Moment hierarchy for a Kitaev-type model in a field on the hyperoctagon lattice, K = (1, 1), h = 0.2

Spins 1/2 with Pauli matrices σ = (X, Y, Z) sit on the infinite hyperoctagon lattice (the cubic three-coordinated net (10,3)-a). Its 3D cell has twelve sites (A1 to A3, B1 to B9), and B6(0,0,−1) is B6 shifted by (0,0,−1) cells. Each cell's 18 bonds form two symmetry classes:
class 1, K₁ = 1: x-bonds A1–B2, A2–B6(0,0,−1), A3–B4(0,1,1); y-bonds A1–B1, A2–B7, A3–B8; z-bonds A1–B5, A2–B3, A3–B9 (making three-arm stars)
class 2, K₂ = 1: x-bonds B1–B3, B5–B8(−1,0,0), B7–B9; y-bonds B2–B9(−1,−1,0), B3–B4, B5–B6; z-bonds B1–B4(−1,0,0), B2–B7(0,−1,0), B6–B8 (making chains)
H = Σ K σᵞᵢσᵞⱼ − h Σ (Xᵢ + Yᵢ + Zᵢ) counts each bond once, with h = 0.2. Here γ is the bond's own axis. Bound the ground-state energy per site, e.

Bounds and proved ranges are rounded outwards (lower ends down, upper ends up), and the levels in the term-by-term sum down. Gaps and percentages come from the printed numbers.

Let k₁, k₂ be the means of ⟨σᵞσᵞ⟩ over each class and m(A), m(B) those of ⟨X + Y + Z⟩ over each letter's sites. Then e = 0.75 k₁ + 0.75 k₂ − 0.05 m(A) − 0.15 m(B). A symmetry that permutes the bonds' axes permutes X, Y and Z with them, by a rotation that includes time reversal if the permutation is odd. One bond is diagonal in Bell states, with levels −1, −1, 1, 1. X + Y + Z is ±√3. Term by term, e ≥ −(3/2) × 1 − 0.3465 = −1.8465.

Any state bounds e from above. These repeat a unit along the given cell vectors, perhaps with commuting or disjoint gates on top, so that interval arithmetic can evaluate them on the infinite lattice.
optimized unit | repeated by | e ≤
twelve unentangled spins | (1,0,0) (0,1,0) (0,0,1) | −0.53 + 10⁻⁶
twelve spins with 18 commuting gates exp(−iθSᶻSᶻ), one a bond, in local axes | (1,0,0) (0,1,0) (0,0,1) | −0.7370
one 12-site cluster | (1,0,0) (0,1,0) (0,0,1) | −0.7326
one 13-site and one 11-site cluster joined by five 4-site and one 3-site gate | (1,0,0) (0,1,2) (0,1,0) | −0.7633

The matrix ⟨P†Q⟩ over any list of operators is positive semidefinite in every state. A ground state averaged over symmetries keeps its energy, so entries can be equated under translations and 18 point operations. Optimizing over the remaining entries, or moments, is a semidefinite program, whose dual certificate is verified in interval arithmetic. Lists are centred on A1 and B1, with 1 included, and reach is the sum of an operator's sites' distances from the centre, in bonds. For example, with A1, B2, B1, B5 as sites 0 to 3, the matrix's real part includes
P \ Q | X₀ | X₁ | iY₀ | iY₀Z₃ | iZ₀Y₂
X₀ | 1 | k₁ | −(1/3)m(A) | −k₁ | k₁
X₁ | k₁ | 1 | 0 | 0 | 0
iY₀ | −(1/3)m(A) | 0 | 1 | ⟨Z₃⟩ | 0
iY₀Z₃ | −k₁ | 0 | ⟨Z₃⟩ | 1 | 0
iZ₀Y₂ | k₁ | 0 | 0 | 0 | 1

rung | operators added (how many at each centre) | moments | e ≥ | relative gap to −0.7633 | uncertified k₁, k₂, m(A), m(B) | seconds
1 | X, Y, Z to reach 1 (12+12); H's own bond strings to reach 1 (3+3) | 50 | −0.8939 | 17% | −0.56, −0.56, 0.28, 0.28 | <0.1
2 | other Pauli strings on bonds to reach 1 (24+24) | 92 | −0.8851 | 16% | −0.56, −0.56, 0.20, 0.20 | 0.1
3 | products of spins two steps apart to reach 2 (81+81) | 1383 | −0.8850 | 16% | −0.56, −0.56, 0.19, 0.19 | 2
4 | H's own bond strings to reach 7 (45+45); three-spin products to reach 2 (81+81) | 5466 | −0.8473 | 11% | −0.53, −0.53, 0.26, 0.26 | 36
Three-spin products live on connected triples.

Starting from rung 3's −0.8850, each group of operators is either dropped or extended by one shell, and the extensions' gains were used to choose rung 4:
operators | e ≥ if dropped | next reach (how many) | moments | e ≥ if extended
X, Y, Z | −0.8943 | 2 (30+30) | 1491 | −0.8850
H's own bond strings | −0.8852 | 3 (9+9) | 1573 | −0.8847
other Pauli strings on bonds | −0.8939 | not run | – | –
products of spins two steps apart | −0.8851 | not run | – | –
three-spin products | absent | 2 (81+81) | 1491 | −0.8824
Dropping X, Y, Z costs most, 0.0093 or 7.6% of that rung's gap. Of the extensions that were run, that of three-spin products gains most, 0.0026 or 2.1% of that rung's gap.

Rung 4 raises the −1.8465 found by hand to −0.8473, with a separate certificate that isn't printed. So −0.8473 ≤ e ≤ −0.7633, which is 0.2333 to 0.3173 below the unentangled state's −0.53. Diagonalizing 12 sites with periods (1,0,0) (0,1,0) (0,0,1) gives an uncertified −0.7974. Minimizing and maximizing a mean under rung 3 and e ≤ −0.7633 bounds it too.
symmetry-averaged mean | rung 4, uncertified | best trial state | proved range
k₁ | −0.530 | −0.491 | −0.578 to −0.221
k₂ | −0.530 | −0.472 | −0.686 to −0.287
m(A) | 0.258 | −0.154 | not run
m(B) | 0.258 | 0.324 | −0.664 to 1.102

At other values of h, rung 3 and a state with commuting gates, its repeating unit and angles chosen afresh for each row, give these bounds, beside the rung's uncertified means:
h | e ≥ | e ≤ | relative gap | k₁ | k₂ | m(A) | m(B)
0 | −0.8661 | −0.7204 | 20% | −0.58 | −0.58 | 0.00 | 0.00
0.4 | −0.9451 | −0.7907 | 20% | −0.52 | −0.52 | 0.41 | 0.41
0.6 | −1.0458 | −0.9056 | 15% | −0.45 | −0.45 | 0.61 | 0.61
1 | −1.4134 | −1.3651 | 3.5% | −0.07 | −0.07 | 1.31 | 1.31